Particular solutions in a convex quadrilateral

The vertices are A(0, 0), B(3, 0), C(4, 2) and D(1, 1), anticlockwise. Enclose the lowest eigenvalues of the continuum −∇² with hard walls.

Bounds are rounded outwards (lower ones down, upper ones up), and the relative error ε is rounded up.

In polar coordinates about a corner, with θ = 0 on the next side and continuous across the polygon, write [ν] = J_ν(2.63r) sin νθ. If ν is a multiple of 180°/angle, this vanishes on both adjacent sides. The sum u of the terms below solves −∇²u = 2.63²u exactly, and is fitted to be small on the walls. Every fit starts from an accurate finite-element estimate of the level.

corner | angle | terms | r, θ at (2.4, 0.8) | value there
A | 45° | −0.04[4] | 2.530, 18.4° | −0.0093
B | 116.57° | 1.86[1.544] − 0.62[3.088] + 0.84[4.633] + 0.16[6.177] | 1.000, 63.4° | 0.9639
C | 45° | 0.14[4] | 2.000, 18.4° | 0.0537
D | 153.43° | 0.05[1.173] + 0.03[2.346] − 0.01[3.519] − 0.04[4.693] − 0.06[5.866] | 1.414, 126.9° | −0.0083

side | u at its midpoint, corner by corner | proved bound on its size along the side
AB | −0.0268 + 0.0259 = −0.0009 | 0.012
BC | 0.0095 − 0.0033 = 0.0062 | 0.0085
CD | 0.001 − 0.008 = −0.007 | 0.022
DA | 0.0098 − 0.0099 = −0.0001 | 0.027

On the disc of radius 0.6 about (2.4, 0.8), the angular mean of u is 1.000 J₀(2.63r), whose square integrates to 1.000²π×0.6²(J₀² + J₁²), with J₀ = 0.468 and J₁ = 0.568 at the rim. So ‖u‖ ≥ 0.782. Then ε = (wall maximum)√area/‖u‖ ≤ 0.027√4/0.782 ≤ 0.070, and Moler–Payne puts a level between 2.63²/(1 ± ε), in [6.46, 7.44]. It is λ₁, since finite elements prove λ₂ ≥ 11.4. Longer sums, with the wavenumber refitted, give:

terms | relative error ε | lower | upper | time
16 | 0.052 | 6.56 | 7.29 | 0.1 s
24 | 0.0012 | 6.916 | 6.934 | 0.1 s
32 | 0.00021 | 6.9232 | 6.9262 | 0.1 s
40 | 1.1×10⁻⁵ | 6.92464 | 6.92480 | 0.1 s
48 | 5.9×10⁻⁷ | 6.9247191 | 6.9247274 | 0.2 s

With one corner left out and all 32 terms placed at the others, ε is 0.011 without D (ν = 1.173), 0.0093 without B (ν = 1.544), 0.0013 without A (ν = 4) and 0.00015 without C (ν = 4).

Higher levels are enclosed in the same way, and numbered by finite-element bounds on their neighbours.

level | the one before ≤ | the next ≥ | ε, 48 terms | enclosure
2 | 6.93 | 16.8 | 1.1×10⁻⁵ | 11.53603 to 11.53629
3 | 11.6 | 21.3 | 2.0×10⁻⁶ | 17.046895 to 17.046964
4 | 17.1 | 24.4 | 1.9×10⁻⁵ | 21.63289 to 21.63372